Charge transfer with three strictly correlated electrons on 8 sites of a triangular lattice

A finite lattice model has three electrons, at most one per site. Along two unit vectors at 60°, the sites are A (1,0), B (2,0), C (0,1), D (1,1), E (2,1), F (3,1), G (1,2), H (2,2):

   A B
  C D E F
     G H

The Coulomb pair energy 60/r is rounded to w = 60, 35, 30, 23, 20 at squared distances r² = 1, 3, 4, 7, 9. For 0 ≤ x ≤ 0.5 the mean occupations are ρ = A 0.1 + x, B 0.3, C 0.1 + x, D 0.25, E 0.5 − x, F 1 − x, G 0.3, H 0.45. A plan is a mixture of configurations (lists of occupied sites) with these means, and V(x) is the least mean repulsion of any plan.

The pair energies are
   B  C  D  E  F  G  H
A 60 60 60 35 23 30 23
B    35 60 60 35 35 30
C       60 30 20 35 23
D          60 30 60 35
E             60 60 60
F                35 60
G                   60

Lower bounds. For a potential u on the sites, let c be the least of repulsion minus summed u over the 56 configurations. Averaging over a plan gives V(x) ≥ c + Σ u_i ρ_i(x), a line of slope u_A + u_C − u_E − u_F. Each u below is optimal at the stated x, and a configuration that attains c is in brackets.
1. At x = 0, u = (8, 40, 0, 40, 90, 65, 45, 65) has c = 118 − 163 = −45 (AEF) and Σuρ = 175.55 − 147x, so V ≥ 130.55 − 147x.
2. At x = 0.5, u = (38, 20, 35, 47, 24, 0, 22, 5) has c = 125 − 97 = 28 (ACE) and Σuρ = 45.9 + 49x, so V ≥ 73.9 + 49x.
3. Lines 1 and 2 cross at x ≈ 0.29, where u = (8, 20, 0, 37, 42, 20, 12, 20) has c = 113 − 65 = 48 (ADF) and Σuρ = 69.65 − 54x, so V ≥ 117.65 − 54x.
4. Lines 1 and 3 cross at x ≈ 0.14, where u = (8, 25, 0, 27, 47, 35, 17, 35) has c = 118 − 90 = 28 (AEF) and Σuρ = 94.4 − 74x, so V ≥ 122.4 − 74x.
5. Lines 2 and 3 cross at x ≈ 0.42, where u = (18, 0, 15, 27, 25, 15, 2, 20) has c = 106 − 53 = 53 (ACH) and Σuρ = 47.15 − 7x, so V ≥ 100.15 − 7x.
6. Lines 1 and 4 cross at x ≈ 0.11, where u = (8, 27, 0, 27, 77, 65, 45, 65) has c = 118 − 150 = −32 (AEF) and Σuρ = 161.9 − 134x, so V ≥ 129.9 − 134x.
7. Lines 3 and 4 cross at x ≈ 0.24, where u = (8, 25, 0, 37, 47, 25, 17, 25) has c = 118 − 80 = 38 (AEF) and Σuρ = 82.4 − 64x, so V ≥ 120.4 − 64x.
8. Lines 3 and 5 cross at x ≈ 0.37, where u = (6, 0, 3, 25, 25, 15, 0, 18) has c = 113 − 46 = 67 (ADF) and Σuρ = 42.75 − 31x, so V ≥ 109.75 − 31x.
9. Lines 2 and 5 cross at x ≈ 0.47, where u = (18, 0, 15, 27, 25, 1, 2, 6) has c = 125 − 58 = 67 (ACE) and Σuρ = 26.85 + 7x, so V ≥ 93.85 + 7x.
10. Lines 3 and 8 cross at x ≈ 0.34, where u = (5, 14, 0, 37, 39, 14, 12, 17) has c = 113 − 56 = 57 (ADF) and Σuρ = 58.7 − 48x, so V ≥ 115.7 − 48x.

Upper bounds. At both ends, and wherever the highest line changes, a plan attains it:
x = 0: 0.25 BFH + 0.25 EFG + 0.2 DFH + 0.1 AEF + 0.1 CEF + 0.05 BFG + 0.05 DEF costs 0.25·125 + 0.25·155 + 0.2·125 + 0.1·118 + 0.1·110 + 0.05·105 + 0.05·150 = 130.55.
Lines 1 and 6, x = 0.65/13 = 0.05: 0.25 DFH + 0.15 BFG + 0.15 BFH + 0.15 CEF + 0.15 EFG + 0.1 AEF + 0.05 AEH costs 0.25·125 + 0.15·105 + 0.15·125 + 0.15·110 + 0.15·155 + 0.1·118 + 0.05·118 = 123.2.
Lines 6 and 4, x = 7.5/60 = 0.125: 0.3 BFG + 0.25 DFH + 0.225 CEF + 0.125 AEH + 0.075 AFH + 0.025 AEF costs 0.3·105 + 0.25·125 + 0.225·110 + 0.125·118 + 0.075·106 + 0.025·118 = 113.15.
Lines 4 and 7, x = 2/10 = 0.2: 0.25 DFH + 0.15 AFG + 0.15 BCH + 0.15 BFG + 0.15 CEF + 0.1 AEF + 0.05 AEH costs 0.25·125 + 0.15·88 + 0.15·88 + 0.15·105 + 0.15·110 + 0.1·118 + 0.05·118 = 107.6.
Lines 7 and 3, x = 2.75/10 = 0.275: 0.3 AFG + 0.225 BCH + 0.175 DFH + 0.15 CEF + 0.075 BDF + 0.05 AEH + 0.025 AEF costs 0.3·88 + 0.225·88 + 0.175·125 + 0.15·110 + 0.075·125 + 0.05·118 + 0.025·118 = 102.8.
Lines 3 and 10, x = 1.95/6 = 0.325: 0.3 AFG + 0.275 BCH + 0.15 CEF + 0.125 DFH + 0.1 ADF + 0.025 AEH + 0.025 BDH costs 0.3·88 + 0.275·88 + 0.15·110 + 0.125·125 + 0.1·113 + 0.025·118 + 0.025·125 = 100.1.
Lines 10 and 8, x = 5.95/17 = 0.35: 0.3 AFG + 0.3 BCH + 0.15 ADF + 0.1 CEF + 0.1 DFH + 0.05 CEH costs 0.3·88 + 0.3·88 + 0.15·113 + 0.1·110 + 0.1·125 + 0.05·113 = 98.9.
Lines 8 and 5, x = 9.6/24 = 0.4: 0.3 AFG + 0.3 BCH + 0.2 ADF + 0.1 CEH + 0.05 CDF + 0.05 CFH costs 0.3·88 + 0.3·88 + 0.2·113 + 0.1·113 + 0.05·110 + 0.05·103 = 97.35.
Lines 5 and 9, x = 6.3/14 = 0.45: 0.3 AFG + 0.3 BCH + 0.15 ADF + 0.1 ACH + 0.1 CDF + 0.05 CEH costs 0.3·88 + 0.3·88 + 0.15·113 + 0.1·106 + 0.1·110 + 0.05·113 = 97.
Lines 9 and 2, x = 19.95/42 = 0.475: 0.3 AFG + 0.3 BCH + 0.125 ACH + 0.125 CDF + 0.1 ADF + 0.025 ACE + 0.025 ADH costs 0.3·88 + 0.3·88 + 0.125·106 + 0.125·110 + 0.1·113 + 0.025·125 + 0.025·118 = 97.175.
x = 0.5: 0.25 AFG + 0.25 BCH + 0.2 ACH + 0.15 ADF + 0.1 CDF + 0.05 BCG costs 0.25·88 + 0.25·88 + 0.2·106 + 0.15·113 + 0.1·110 + 0.05·105 = 98.4.
Mixing neighbouring plans attains it in between, so V is exact throughout. Its greatest sag below its end-to-end chord is 10.09, and relative to that the largest gap was 139% with 2 lines, 24% with 3 or 4, 7.9% with 5, 6.6% with 6 or 7, 2.6% with 8 and 1.1% with 9.

At a kink two potentials are optimal, so their difference stops a combination of counts n from fluctuating:
x | slope | in every optimal plan
0.05 | −147 → −134 | n(BDE) = 1
0.125 | −134 → −74 | 15n(ACD) + 14n(B) + n(G) = 15, and also n(ABCD) = 1
0.2 | −74 → −64 | n(D) − n(FH) = −1
0.275 | −64 → −54 | n(ACD) = 1
0.325 | −54 → −48 | n(CDG) − n(BF) = 0
0.35 | −48 → −31 | 2n(C) − 13n(DG) − 15n(BE) = −13, and also n(CDG) = 1
0.4 | −31 → −7 | 6n(AC) + n(DGH) = 7
0.45 | −7 → 7 | n(FH) = 1
0.475 | 7 → 49 | n(EFH) = 1
For any bias b between −134 and −74, V(x) − bx is least at x = 0.125.